An expectation value from energy bounds for a quadratic-plus-quartic potential in two dimensions

(a) A particle in two dimensions has H = −∇² + V with V = r⁴/4 − r²/2 (ħ²/2m = 1). E₀ is its lowest energy. Enclose ⟨r⟩₀, the average in the eigenstate of energy E₀.
(b) As in (a), with V = 9r⁴ − r²/2.

Bounds are rounded outwards (lower ones down, upper ones up). Gaps and percentages come from the rounded numbers as printed.

(a) The ground state has no node, so work among radial states. Here ∇²ψ = ψ″ + ψ′/r, with weight r.

If H + λO ≥ e, then E₀ + λ⟨O⟩₀ ≥ e. With an upper bound on E₀, each sign of λ bounds ⟨O⟩₀ from one side. Here O = r. Take ψ = (1 + r²/2)φ with φ = e^(−2r²/3), so that ψ′/φ = −2r³/3 − r/3. Averaging over the normalized φ², ⟨rⁿ⁺²⟩/⟨rⁿ⟩ = 3(n + 2)/8, so ⟨r²⟩ = 3/4, ⟨r⁴⟩ = 9/8, ⟨r⁶⟩ = 81/32 and ⟨r⁸⟩ = 243/32. Then
  norm = ⟨r⁴/4 + r² + 1⟩ = 9/32 + 3/4 + 1 = 65/32
  kinetic = ⟨4r⁶/9 + 4r⁴/9 + r²/9⟩ = 9/8 + 1/2 + 1/12 = 41/24
  potential = ⟨r⁸/16 + r⁶/8 − r⁴/4 − r²/2⟩ = 243/512 + 81/256 − 9/32 − 3/8 = 69/512
and E₀ ≤ (41/24 + 69/512)/(65/32) = 2831/3120 < 0.9074. That decimal is used below.

For real W(r), integrating ‖ψ′ + Wψ‖² by parts gives H = A†A + U, with A = d/dr + W and U = V + div W − W², where div W = W′ + W/r (it is enough to treat ψ that vanish near r = 0). As A†A ≥ 0, H ≥ inf U, and a number lies under U if the difference can be written with no negative term.

With λ = 1, V becomes r⁴/4 − r²/2 + r. For W = 7r²/24 + 5r/12 + 1/6,
  div W = 7r/8 + 5/6 + 1/(6r) and W² = 49r⁴/576 + 35r³/144 + 13r²/48 + 5r/36 + 1/36
  U = 95r⁴/576 − 35r³/144 − 37r²/48 + 125r/72 + 29/36 + 1/(6r)
  r(U − 71/40) = 95r⁵/576 − 35r⁴/144 − 37r³/48 + 125r²/72 − 349r/360 + 1/6 = (r − 8/5)²[(95/576)r(r − 1/2)² + (169/384)(r − 5/13)² + 437r²/73728] + 89r⁴/24576 + 29r³/7680 ≥ 0
so H + O ≥ 71/40 = 1.775. Hence ⟨O⟩₀ ≥ (71/40 − 0.9074) = 2169/2500 > 0.867.

With λ = −1, V becomes r⁴/4 − r²/2 − r. For W = r²/2 − r/6 + 1/75,
  div W = 3r/2 − 1/3 + 1/(75r) and W² = r⁴/4 − r³/6 + 37r²/900 − r/225 + 1/5625
  U = r³/6 − 487r²/900 + 227r/450 − 1876/5625 + 1/(75r)
  r(U + 9/40) = r⁴/6 − 487r³/900 + 227r²/450 − 4883r/45000 + 1/75 = (r − 3/2)²[(1/6)(r − 37/300)² + 1831/540000] + r²/5400 + 53r/30000 ≥ 0
so H − O ≥ −9/40 = −0.225. Hence ⟨O⟩₀ ≤ (−9/40 − 0.9074)/(−1) = 2831/2500 < 1.133.

So 0.867 ≤ ⟨r⟩₀ ≤ 1.133, a gap of 55% of the observable's standard deviation (0.488). Numerically (uncertified) ⟨r⟩₀ ≈ 1.0233. On the same scale the lower bound misses it by 32%, and the upper by 22%.

(b) Take ψ = (1 + 4r²/3)φ with φ = e^(−7r²/3), so that ψ′/φ = −56r³/9 − 2r. Averaging over the normalized φ², ⟨rⁿ⁺²⟩/⟨rⁿ⟩ = 3(n + 2)/28, so ⟨r²⟩ = 3/14, ⟨r⁴⟩ = 9/98, ⟨r⁶⟩ = 81/1372 and ⟨r⁸⟩ = 243/4802. Then
  norm = ⟨16r⁴/9 + 8r²/3 + 1⟩ = 8/49 + 4/7 + 1 = 85/49
  kinetic = ⟨3136r⁶/81 + 224r⁴/9 + 4r²⟩ = 16/7 + 16/7 + 6/7 = 38/7
  potential = ⟨16r⁸ + 208r⁶/9 + 23r⁴/3 − r²/2⟩ = 1944/2401 + 468/343 + 69/98 − 3/28 = 26613/9604
and E₀ ≤ (38/7 + 26613/9604)/(85/49) = 78749/16660 < 4.727. That decimal is used below.

With λ = 7, V becomes 9r⁴ − r²/2 + 7r. For W = 4r²/5 + 29r/10 + 3/20,
  div W = 12r/5 + 29/5 + 3/(20r) and W² = 16r⁴/25 + 116r³/25 + 173r²/20 + 87r/100 + 9/400
  U = 209r⁴/25 − 116r³/25 − 183r²/20 + 853r/100 + 2311/400 + 3/(20r)
  r(U − 39/5) = 209r⁵/25 − 116r⁴/25 − 183r³/20 + 853r²/100 − 809r/400 + 3/20 = (r − 1/6)²[(r − 2/3)²(209r/25 + 547/75) + 2(r − 1)² + 2r/225 + 1/150] + 151r/32400 + 41/9720 ≥ 0
so H + 7O ≥ 39/5 = 7.8. Hence ⟨O⟩₀ ≥ (39/5 − 4.727)/7 = 439/1000 = 0.439.

With λ = −7, V becomes 9r⁴ − r²/2 − 7r. For W = 74r²/25 + 7/50,
  div W = 222r/25 + 7/(50r) and W² = 5476r⁴/625 + 518r²/625 + 49/2500
  U = 149r⁴/625 − 1661r²/1250 + 47r/25 − 49/2500 + 7/(50r)
  r(U − 7/8) = 149r⁵/625 − 1661r³/1250 + 47r²/25 − 4473r/5000 + 7/50 = (r − 2/5)²[(149/625)r(r − 1)² + (2086/3125)(r − 9/8)² + 4727r/100000 + 3017/100000] + 941r³/500000 + 116r²/78125 ≥ 0
so H − 7O ≥ 7/8 = 0.875. Hence ⟨O⟩₀ ≤ (7/8 − 4.727)/(−7) = 963/1750 < 0.551.

So 0.439 ≤ ⟨r⟩₀ ≤ 0.551, a gap of 45% of the observable's standard deviation (0.250). Numerically (uncertified) ⟨r⟩₀ ≈ 0.5065. On the same scale the lower bound misses it by 27%, and the upper by 18%.